Seven strictly correlated electrons in an exponential cloud with a dome-shaped core

In continuous three-dimensional space, seven electrons have a density ρ that is the sum of a part ∝ (1 − r²/4)³ for r < 2, holding 0.5, and a part ∝ exp(−0.4r), holding 6.5. Pairs at distance d repel with w = 1/d. V is the least mean repulsion of any plan, a joint distribution of the 7 positions with density ρ.

Bounds on V are rounded outwards (lower ones down, upper ones up), and percentages come from the printed numbers unless stated otherwise.

A first bound uses only ∫r²ρ = 0.5·(12/11) + 6.5·75 = 10737/22. As Σ_{i<j} d² = 7Σ|r_i|² − |Σr_i|², the mean d² of the 21 pairs is at most (1/3)·(10737/22) ≈ 163, and since w is falling and convex in d², V is at least 21 times w at that d²: V ≥ 1.64.

Upper bounds. The mean number N(r) within r is 1, 2, … at r = 2.45, 4.14, 5.57, 7.08, 8.93, 11.7. Cut ρ into 1400 thin shells of equal weight, deal them into 200 equally likely configurations, optimize each one's angles and rotate it at random. Placing electrons at N(r) = t, 1 + t, 2 + t, … for 0 < t < 1 gives V ≤ 2.2123, the zigzag t, 2 − t, 2 + t, 4 − t, 4 + t, … gives 2.1914, and annealing the deal gives 2.1887 (3 s).

Lower bounds. Suppose w ≥ g = u(r) + u(r′) + Σ_{l≤L} K_l(r, r′) P_l(cos θ) at all radii and mutual angles θ, where each kernel K_l is positive semidefinite. Summed over all pairs and self-pairs, its term is a sum of squared multipole moments, which average at least those of ρ (zero for l > 0). So V ≥ 6∫ρu + ½∬ρρK₀ − ½Σ∫ρK_l(r, r). A semidefinite program finds g in 18 radial splines, and interval arithmetic checks it everywhere, lowering it slightly where needed. Gaps to the best plan are relative to its repulsion:
L | unknowns | V ≥ | gap | time | g at r = r′ = 6.3
0 | 171 | 1.8082 | 17% | 3 s | 0.0794
1 | 342 | 2.1608 | 1.3% | 5 s | 0.1103 + 0.0397 cos θ
2 | 513 | 2.1838 | 0.22% | 6 s | 0.1181 + 0.0511 cos θ + 0.0123 P₂
3 | 684 | no gain | 0.22% | 8 s | 0.1181 + 0.0512 cos θ + 0.0124 P₂
4 | 855 | no gain | 0.22% | 9 s | 0.1181 + 0.0512 cos θ + 0.0124 P₂
Terms of g under 0.00005 in size are left out.

So 2.1838 ≤ V ≤ 2.1887. What follows is uncertified. In the best plan, multipole fluctuations account for 3% of the unrounded gap (l = 0), 9% (l = 1) and 18% (l = 2). The rest is any other l, w − g on the plan's pairs, and discretization.

The bound's derivative approximates the Kantorovich potential v = δV/δρ; a trap −v would balance the repulsion. The last three columns are averages over the best plan, for an electron at r and for the count within r:
r | N(r) | ρ | v − v(17) | r² × outward force | distance to nearest neighbour | count's variance
0.83 | 0.20 | 0.067 | 0.753 | 0.03 | 5.0 | 0.16
1.5 | 0.61 | 0.017 | 0.718 | 0.14 | 4.6 | 0.24
2.9 | 1.23 | 0.0052 | 0.615 | 0.66 | 4.8 | 0.18
4 | 1.91 | 0.0033 | 0.526 | 1.25 | 4.8 | 0.60
4.9 | 2.53 | 0.0023 | 0.458 | 1.75 | 5.2 | 0.34
5.8 | 3.16 | 0.0016 | 0.396 | 2.21 | 6.0 | 0.45
6.8 | 3.82 | 0.0011 | 0.335 | 2.66 | 6.8 | 0.58
7.9 | 4.48 | 0.00070 | 0.276 | 3.11 | 7.8 | 0.74
9.2 | 5.12 | 0.00042 | 0.217 | 3.57 | 8.5 | 0.18
11 | 5.80 | 0.00020 | 0.149 | 4.11 | 10 | 0.39
14 | 6.46 | 6.1×10⁻⁵ | 0.0629 | 4.82 | 12 | 0.25
17 | 6.78 | 1.8×10⁻⁵ | 0 | 5.24 | 15 | 0.17

How closely the rounded series for g follow w at r = r′ = 6.3:
θ | w | L = 1 | L = 2 | L = 4
15° | 0.6080 | 0.1486 | 0.1785 | 0.1787
30° | 0.3066 | 0.1447 | 0.1700 | 0.1702
45° | 0.2074 | 0.1384 | 0.1573 | 0.1574
60° | 0.1587 | 0.1302 | 0.1421 | 0.1422
75° | 0.1304 | 0.1206 | 0.1264 | 0.1264
90° | 0.1122 | 0.1103 | 0.1120 | 0.1119
105° | 0.1000 | 0.1000 | 0.1000 | 0.0999
120° | 0.0916 | 0.0905 | 0.0910 | 0.0910
150° | 0.0822 | 0.0759 | 0.0815 | 0.0815
180° | 0.0794 | 0.0706 | 0.0793 | 0.0793

Each program's dual is a relaxed pair distribution. In any plan 7 + 2⟨Σ_{i<j} P_l(cos θ)⟩ is a mean square, but these distributions need to keep it nonnegative only for l ≤ L:
l | L = 1 | L = 2 | L = 4 | plan
1 | 0.6 | 0.1 | 0.1 | 0.2
2 | −9 | 2.4 | 2.4 | 3
3 | 14 | 2.4 | 3 | 5
4 | 15 | 18 | 18 | 15
5 | 0.7 | −2.2 | −0.1 | 3
6 | 5 | 10 | 10 | 9

Some of the plan's configurations, as radii and angles from the outermost, with their repulsion before rounding:
20 at 0°, 9.1 at 133°, 7.1 at 139°, 5.4 at 76°, 5.1 at 68°, 4.6 at 52°, 0.64 at 164°: repulsion 2.15
16 at 0°, 10 at 142°, 7.6 at 127°, 5.8 at 85°, 4.9 at 69°, 3.9 at 45°, 0.99 at 167°: repulsion 2.18
11 at 0°, 9.5 at 98°, 9.5 at 98°, 7.0 at 160°, 4.0 at 77°, 4.0 at 76°, 1.3 at 98°: repulsion 2.24
14 at 0°, 12 at 174°, 6.6 at 95°, 6.3 at 93°, 5.9 at 88°, 2.6 at 7°, 1.7 at 180°: repulsion 2.18
13 at 0°, 13 at 178°, 6.4 at 91°, 6.3 at 90°, 6.2 at 90°, 2.2 at 2°, 2.0 at 180°: repulsion 2.17